Hydrogen in a spherical cavity with a screening cloud: local-energy bounds

In atomic units, H = −½∇² − 1/r + 0.15 − 0.0005r² acts in the 3D continuum region r < 10, with ψ = 0 at r = 10. The terms after the first two are the potential of a uniform cloud of charge −1 that fills the ball. Bound E, the lowest level with ℓ = 1, from both sides. Levels are counted within that sector.

Bounds, including intermediate ones, are rounded outwards (lower ones down, upper ones up). Gaps and shortfalls come from the printed numbers.

The terms 0.15 − 0.0005r² are at least 0.1. Removing the wall at r = 10 lowers every level, to the Coulomb level n = 1 + 1 = 2, so E ≥ −1²/(2·2²) + 0.1 = −0.02500. The tangent 1/r ≤ (35/32)/r² + 8/35 turns the empty cavity's Bessel order 3/2 into 1/4. That function's first positive zero exceeds 2.78, so E ≥ 2.78²/200 − 8/35 + 0.1 ≥ −0.08993.

Put r = 10x and write the radial function as r f(x). On 0 < x < 1,
  Hf = [−x f″ − 4f′ − (20 − 30x + 10x³)f]/(200x).
The boundary condition is f(1) = 0. If f > 0 inside, E lies between the extremes of the local energy e = Hf/f (Barta). For e to stay finite, f needs f′(0) = −5f(0) (the cusp) and f″(1) = −4f′(1).

For f = a₀ + a₁x + a₂x² + a₃x³ that means 5a₀ + a₁ = 0, a₀ + a₁ + a₂ + a₃ = 0 and 2a₁ + 5a₂ + 9a₃ = 0, so f = 2 − 10x + 13x² − 5x³ = (1 − x)(2 − 8x + 5x²). It has a zero between 0 and 1/2, since f(1/2) = −3/8, and gives no bound.

Degree 6 allows:
  f = (1 − x)(19 − 76x + 149x² − 161x³ + 91x⁴ − 21x⁵) = 19 − 95x + 225x² − 310x³ + 252x⁴ − 112x⁵ + 21x⁶,
  f′ = −95 + 450x − 930x² + 1008x³ − 560x⁴ + 126x⁵,
  f″ = 450 − 1860x + 3024x² − 2240x³ + 630x⁴,
  200x·Hf = 220x − 1770x² + 5704x³ − 8910x⁴ + 6416x⁵ − 680x⁶ − 1890x⁷ + 1120x⁸ − 210x⁹,
  e = (110 − 775x + 2077x² − 2378x³ + 830x⁴ + 490x⁵ − 455x⁶ + 105x⁷)/(1900 − 7600x + 14900x² − 16100x³ + 9100x⁴ − 2100x⁵).
Expand both polynomials in x^j(1 − x)^(7 − j):
j | numerator | denominator | ratio
0 | 110 | 1900 | 0.0579
1 | −5 | 5700 | −0.0009
2 | −263 | 9200 | −0.0286
3 | 232 | 10900 | 0.0213
4 | 438 | 8200 | 0.0534
5 | 167 | 3500 | 0.0477
6 | 8 | 900 | 0.0089
7 | 4 | 100 | 0.0400
The denominators are positive, so f has no other zero and e is a weighted mean of the ratios. Rows 2 and 0 prove −0.0286 ≤ E ≤ 0.0579. Subdivision sharpens that to 0.0107 ≤ E ≤ 0.0579, with e least near x = 0.37.

Degree 7 allows:
  f = (1 − x)(21 − 84x + 175x² − 226x³ + 181x⁴ − 82x⁵ + 16x⁶) = 21 − 105x + 259x² − 401x³ + 407x⁴ − 263x⁵ + 98x⁶ − 16x⁷,
  f′ = −105 + 518x − 1203x² + 1628x³ − 1315x⁴ + 588x⁵ − 112x⁶,
  f″ = 518 − 2406x + 4884x² − 5260x³ + 2940x⁴ − 672x⁵,
  200x·Hf = 140x − 1112x² + 4184x³ − 8600x⁴ + 9588x⁵ − 4720x⁶ − 810x⁷ + 2150x⁸ − 980x⁹ + 160x¹⁰,
  e = (70 − 486x + 1606x² − 2694x³ + 2100x⁴ − 260x⁵ − 665x⁶ + 410x⁷ − 80x⁸)/(2100 − 8400x + 17500x² − 22600x³ + 18100x⁴ − 8200x⁵ + 1600x⁶).
Expand both polynomials in x^j(1 − x)^(8 − j):
j | numerator | denominator | ratio
0 | 70 | 2100 | 0.0333
1 | 74 | 8400 | 0.0088
2 | 164 | 17500 | 0.0094
3 | 656 | 23600 | 0.0278
4 | 610 | 20600 | 0.0296
5 | 230 | 11800 | 0.0195
6 | 59 | 4500 | 0.0131
7 | 24 | 1000 | 0.0240
8 | 1 | 100 | 0.0100
Rows 1 and 0, rounded outwards, prove 0.0088 ≤ E ≤ 0.0334.

The next level in the sector is Δ ≈ 0.161 higher. Polynomials fitted to flatten e about a numerical solution's energy, checked exactly, give:
degree | lower | upper | gap/Δ | seconds
5 | −0.03 | 0.09 | 0.75 | 0.007
7 | 0.0165 | 0.0233 | 0.042 | 0.01
9 | 0.01979 | 0.01993 | 8.7e-4 | 0.01
11 | 0.01986078 | 0.01986138 | 3.7e-6 | 0.02
14 | 0.0198610785 | 0.0198610823 | 2.4e-8 | 0.03

At E ≈ 0.01986 the eigenfunction's series begins 1 − 5x + 12.6x² − 21.2x³ + 26.5x⁴ − 25.8x⁵, and f/21 begins 1 − 5x + 12.3x² − 19.1x³ + 19.4x⁴ − 12.5x⁵. The printed f of degree 7 has ⟨r⟩ ≈ 4.536, against 4.523 for the eigenfunction (both uncertified). Its bounds are 0.15 Δ apart, while its mean energy is only 3.1e-5 Δ above E (from unrounded values). The comparison bounds fall short of the best upper bound by 0.28 Δ (free atom) and 0.68 Δ (inverse-square tangent).

The sector's lowest level of H + g/r is concave in g, with slope ⟨1/r⟩. Local-energy bounds put it above 0.022504 at g = 0.01, above 0.017201 at g = −0.01 and below 0.019862 at g = 0. The two chords give 0.2642 ≤ ⟨1/r⟩ ≤ 0.2661.